Torsional levels of dichlorodisulfane

Let φ be the Cl–S–S–Cl dihedral angle of dichlorodisulfane (SMILES ClSSCl). In cm⁻¹, on 2π-periodic functions,

H = −(d/dφ)F(d/dφ) + V, F = 0.581 + 0.161 cos φ + 0.093 cos 2φ + 0.031 cos 3φ,
V = 3238 + 157 cos φ + 3058 cos 2φ + 591 cos 3φ − 138 cos 4φ + 104 cos 5φ.

V was fitted to MP2/def2-TZVPP energies along a relaxed scan (rms error 20 cm⁻¹), and F to the inverse reduced moment of inertia; the rounded numbers define H. Let E₀ < E₁ < … be the levels whose states are even in φ. Bound the ground level E₀ and the spacings above it, and find what they prove about the shape of dichlorodisulfane. All claims are about this model, not about experiment.

Bounds, including derived ones, the tabulated min U and any figure marked "at least" or "at most", are rounded outwards (lower ones down, upper ones up). Percentages come from the printed numbers.

Between 0° and 180°, V peaks at 0° (7010.0) and 180° (5306.0). The well at 86° has V = 0.49802 and V″ = 14424.423, so its harmonic quantum is √(2·0.49426490·14424.423) = 119.41094 and its harmonic ground level 60.20349.

For any S(φ), Barta's inequality with exp S gives E₀ ≥ min U, where U = V − (FS′)′ − FS′². A cosine series S makes U a polynomial in cos φ, whose minimum is checked by Sturm's theorem.

S = 9.107 cos φ − 30.333 cos 2φ gives U ≈ 2182.601 + 208.476 cos φ + 2931.922 cos 2φ + 375.458 cos 3φ + 886.443 cos 4φ + 222.385 cos 5φ + 77.005 cos 6φ + 28.523 cos 7φ, with the minima 60.057 at 81° and 60.056 at 89°.

S = 9.6665 cos φ − 30.4206 cos 2φ + 0.17894 cos 3φ gives a U with the minima 60.075 at 82° and 60.074 at 89°.

S = 11.47265 cos φ − 34.54124 cos 2φ + 0.773346 cos 3φ − 0.988583 cos 4φ gives a U with the minima 60.20069 at 81°, 60.20069 at 88° and 60.20077 at 97°.

cosines in S | best min U found | distance to the upper bound 60.206598, relative to the zero-point energy 59.7 | time
1 | 0.4 | 100% | 80 ms
2 | 60.05 | 0.26% | 100 ms
3 | 60.07 | 0.23% | 200 ms
4 | 60.2006 | 0.010% | 300 ms
6 | 60.20644 | 0.00026% | 500 ms

Excited levels need another argument. Keep cos mφ for m ≤ M. Within the omitted waves H ≥ 0.48m², and only the first 5 of them couple back, so a finite matrix bounds every level from below. That floor passes E₁ only from m ≈ √(179.2/0.48) = 19.3. The upper ends are Ritz values, and the results after this table use M = 64.

M | E₀ | E₁ | time
16 | [−737, 80] | [−573, 263] | 20 ms
32 | [−391, 61] | [−191, 180] | 30 ms
48 | [60.206589, 60.206599] | [177.4, 179.3] | 80 ms
64 | [60.206597, 60.206598] | [179.216027, 179.216028] | 90 ms

In this table Barta's bound with 4 cosines is passed at M = 48. The lowest harmonic level, 60.20349, is too low by at least 0.0031.

With E₁ in [179.216027, 179.216028], the spacing E₁ − E₀ is 119.00 to 119.01. The same truncation works in the other sector, where the bounds are subtracted before rounding. Among sin mφ, the lowest level is at most 3×10⁻⁸ above E₀. E₀ is about 5245.8 below the lowest peak, at 180°.

Gaps and ratios use the printed bounds unless stated. Intermediate decimals and uncertified values are each rounded from full precision, but the harmonic levels use the printed ones.